Ising star of four spins with a mode that reaches two spins

With Pauli matrices X, Y, Z, and no cut-off on the quanta, whose energy is the unit,
H = h + a†a + gV(a + a†), g = 0.4,
h = X₁ + X₂ + X₃ + X₄ + 0.5(Z₁Z₂ + Z₁Z₃ + Z₁Z₄),
V = X₂ + X₄.
Enclose the lowest energy E.

Bounds are rounded outwards (lower ones down, upper ones up). Gaps come from the printed numbers.

h has the lowest level −4.190. With |A|² = A†A, dropping |a + gV|² leaves h − 0.16V² ≥ −4.8122, where
V² = 2 + 2X₂X₄.
The bound ignores the commutators
C = [h, V] = i(Z₁Y₂ + Z₁Y₄),
D = [V, C] = −2(Z₁Z₂ + Z₁Z₄),
C†C = 2 + 2Y₂Y₄.

Eigenstates have ⟨[H, Va]⟩ = ⟨(C − V)a − gV²⟩ = 0. Adding cg times this and its adjoint turns the square into |a + g(1 − c)V − gcC|², and leaves h − g²[(1 + c²)V² − c(1 − c)D + c²C†C]. Its lowest level, a lower bound on E for any c, is at least −4.8098 at c = 0.02, −4.8090 at 0.03, −4.8079 at 0.05, −4.8092 at 0.1 and −4.8160 at 0.15 (near the best of eleven values tried, 10 ms in all). For c = 0.05 the operator is
h − 0.1604V² + 0.0076D − 0.0004C†C = −0.3216 + X₁ + X₂ + X₃ + X₄ + 0.4848(Z₁Z₂ + Z₁Z₄) + 0.5Z₁Z₃ − 0.3208X₂X₄ − 0.0008Y₂Y₄.

The adiabatic bound works with the coordinate q = (a + a†)/2 instead. The zero-point energy of an oscillator of frequency κ gives a†a ≥ (1 − κ²)q² − (1 − κ)/2, and what is left can be minimized at each q. The lowest level of h + 0.8qV is concave in q, so it lies above its chords, and its slope is at most 1.6 in size. At q = −1, −0.8, …, 1 it is at least −2.71, −2.984, −3.277, −3.578, −3.883, −4.191, −4.501, −4.812, −5.125, −5.438, −5.753. With κ = 0.3 the worst piece is −4.178 − 1.575q + 0.91q² − 0.35, at q ≈ 0.865, so E ≥ −5.210. A finer and wider grid gives −5.2090 at κ = 0.3, and a coherent state at q = 0.8 gives E ≤ −4.797.

Ritz gives −4.614 with 1 quantum, −4.750 with 2, −4.7983 with 4 and −4.8001280 with 8. From below, E ≥ x if every 16×16 pivot Fₙ = h + n − x − (n + 1)g²VFₙ₊₁⁻¹V is positive, where a completed square shows Fₙ ≥ n/2 for large n. With that and Ritz at 16 quanta, E is in [−4.8001283, −4.8001282] (40 ms). Relative to the shift from h's level (≈ 0.610) the gaps are 2.0% (square), 1.3% (commutator) and 67% (adiabatic).

uncertified means | h | V² | D | C†C
lowest level at c = 0 | −4.19 | 3.90 | 0.89 | 1.94
at c = 0.05 | −4.19 | 3.91 | 0.86 | 1.95
Ritz state, with ⟨a†a⟩ ≈ 0.61 | −4.18 | 3.92 | 0.79 | 1.98

As g varies, with the lower bounds on the left:
g | square | commutator (c) | adiabatic (κ) | E | coherent state
0.1 | −4.229 | −4.229 (0.05) | −4.395 (0.8) | [−4.228, −4.227] | −4.227
0.2 | −4.346 | −4.344 (0.05) | −4.626 (0.6) | [−4.342, −4.341] | −4.340
0.3 | −4.540 | −4.537 (0.05) | −4.893 (0.45) | [−4.532, −4.531] | −4.529
0.4 | −4.813 | −4.808 (0.05) | −5.209 (0.3) | [−4.801, −4.800] | −4.797
0.6 | −5.596 | −5.589 (0.05) | −6.033 (0.15) | [−5.578, −5.577] | −5.574
0.8 | −6.700 | −6.692 (0.05) | −7.153 (0.1) | [−6.679, −6.678] | −6.676